A wire with five sharp bends

A hard-walled strip of width 1 has mitred corners. Its centre line comes from infinity, turns 75° left at A, runs 1.5, turns 60° right at B, runs 2.5, turns 105° right at C, runs 2.5, turns 105° left at D, runs 2, turns 45° right at E, and goes on for ever. Bound the eigenvalues λₙ of −∇² below the continuum's edge π².

Bounds are rounded outwards (lower ones down, upper ones up). Gaps and binding energies come from the printed numbers.

Let the two leads start 1/4 beyond the first and last inner corners. Cut each lead off. A hard wall at the cut raises the levels. A Robin wall with the coefficient κ = √(t − ε), where t is that lead's threshold, can only lower any level that lies below the energy ε. With ε at the edge, finite elements (Lehmann–Goerisch from below, Ritz from above) bracket the count:

lead kept, in widths | Robin levels ≥ | hard levels ≤ | count | time
0 | 8.405, 8.897, 9.120, 10.28 | 8.430, 8.977, 10.01 | 2 to 3 | 0.4 s
1/2 | 8.414, 8.928, 9.280, 10.14 | 8.423, 8.957, 9.708, 11.17 | 3 | 0.4 s
3/2 | 8.417, 8.939, 9.391, 10.01 | 8.420, 8.946, 9.496, 10.54 | 3 | 0.5 s

Putting ε at each level gives the lower bounds below, and trial tails that decay at the rate κ give the upper ones. Binding is the edge minus the upper bound.

n | κ | lower | upper | binding/edge | gap/binding
1 | 1.204 | 8.41848 | 8.41874 | 14.7% | 0.018%
2 | 0.9622 | 8.94297 | 8.94334 | 9.39% | 0.040%
3 | 0.6575 | 9.43613 | 9.43699 | 4.38% | 0.20%

So exactly three levels lie below the edge. By the same method, a lone bend has its lowest level in [9.8208, 9.8210] at 45°, [9.7195, 9.7199] at 60°, [9.5159, 9.5166] at 75° and [8.6429, 8.6454] at 105°. So by the upper bounds λ₁ binds 1.19 times as strongly as the sharpest bend alone. The table gives the trial probabilities (uncertified).

n | AB | BC | CD | DE | both ends
1 | 0.3% | 22.8% | 53.7% | 22.7% | 0.5%
2 | 2.2% | 31.3% | 34.2% | 30.0% | 2.3%
3 | 43.7% | 10.2% | 3.0% | 0.9% | 42.2%